Barta's bound for the XY model on an 11-site fragment of the square lattice

For 11 spins 1/2, H = Σ (SᵢˣSⱼˣ + SᵢʸSⱼʸ) over 12 bonds: 1–2, 1–6, 2–3, 2–7, 3–4, 5–6, 5–10, 6–7, 6–11, 8–9, 9–10, 10–11. Bound the lowest energy E with total Sᶻ = 1/2, and the step from E to the lowest energy with Sᶻ = 3/2.

Bounds are rounded outwards (lower ones down, upper ones up) unless marked “about”, and the stars' minima are rounded down. Errors and the step's range come from the printed bounds.

Rotating the sublattice {2,4,6,8,10} by π about z (Marshall) makes every exchange element −1/2, so E ≥ min Hψ/ψ for any ψ > 0 on the 462 configurations with 5 spins down. If a counts antiparallel bonds, ψ = 1 has Hψ/ψ = −0.5a. As a is at most 12 and averages 12×2×5×6/(11×10) = 72/11, −6 ≤ E ≤ −3.272.

Take ψ = tᵃ with t = 1.14. Exchanging an antiparallel bond's spins adds −½t^(the change in a) to the diagonal energy. The worst configuration at each a:
a | configurations | down spins of the worst | Hψ/ψ
12 | 1 | {2,4,6,8,10} | −½(2t⁻¹ + 6t⁻³ + 4t⁻⁴) ≥ −4.087
11 | 2 | {2,3,6,8,10} | −½(t + 3t⁻¹ + 3t⁻³ + 4t⁻⁴) ≥ −4.083
10 | 13 | {2,4,5,6,9} | −½(t + 1 + 3t⁻¹ + 2t⁻² + 3t⁻³) ≥ −4.168
9 | 40 | {2,3,5,6,9} | −½(2t + 1 + 4t⁻¹ + 2t⁻²) ≥ −4.164
8 | 62 | {1,3,5,6,9} | −½(2t² + 2t + 4t⁻¹) ≥ −4.194
7 | 110 | {1,3,5,6,8} | −½(t³ + 2t² + 2t + 2t⁻¹) ≥ −4.058
6 | 127 | {1,4,5,6,8} | −½(2t³ + 2t² + 2t) ≥ −3.922
5 | 60 | {1,4,5,6,7} | −½(t⁴ + t³ + 3t) ≥ −3.296
4 | 33 | {1,2,3,8,9} | −½(t⁴ + 2t³ + t) ≥ −2.897
3 | 12 | {1,2,5,6,7} | −½(t⁴ + 2t³) ≥ −2.327
2 | 2 | {1,2,3,4,7} | −½(2t²) ≥ −1.300
So E ≥ −4.194. Raising t worsens the row a = 8, and lowering it a = 10. Numerically, those values of a hold 22% and 13% of the true state's weight.

For comparison, a star of d bonds with Sᶻ = m has its lowest level at −Δ/4 − ½√((d+1)²/4 + (Δ² − 1)m²) if |m| ≤ (d − 1)/2, where Δ = 0 is the zz coupling. Its polarized states, at Δd/4, lie higher. H is the sum of the stars of 1, 3 and 4 bonds around {2,4,6,8,10}, with the minima −2/4, −4/4 and −½√(2.5² − 1×0.5²), so E ≥ −2×0.5 − 2×1 − 1.225 = −4.225.

The eigenvector certifies −3.73981 ≤ E ≤ −3.73980. Barta's and Rayleigh's bounds, each optimized, with parameters counted after symmetry and errors relative to that upper end:
  tᵃ (1 parameter): −4.187 (12%) and −3.570 (4.5%)
  a factor per bond and site (8 parameters): −4.016 (7.4%) and −3.670 (1.9%)
  + pairs at distance 2 (13 parameters): −3.846 (2.8%) and −3.720 (0.53%)
  + all pairs (20 parameters): −3.778 (1.0%) and −3.7383 (0.040%)
Rayleigh's best t is about 1.239, and at its unrounded value Barta's bound is about −4.7.

With 4 spins down, such functions give [−3.492, −3.4361]. So by them alone the step lies between −3.492 + 3.7383 = 0.2463 and −3.4361 + 3.778 = 0.3419. That sector's eigenvector certifies [−3.43898, −3.43897], and the two eigenvectors narrow the difference to [0.30082, 0.30084].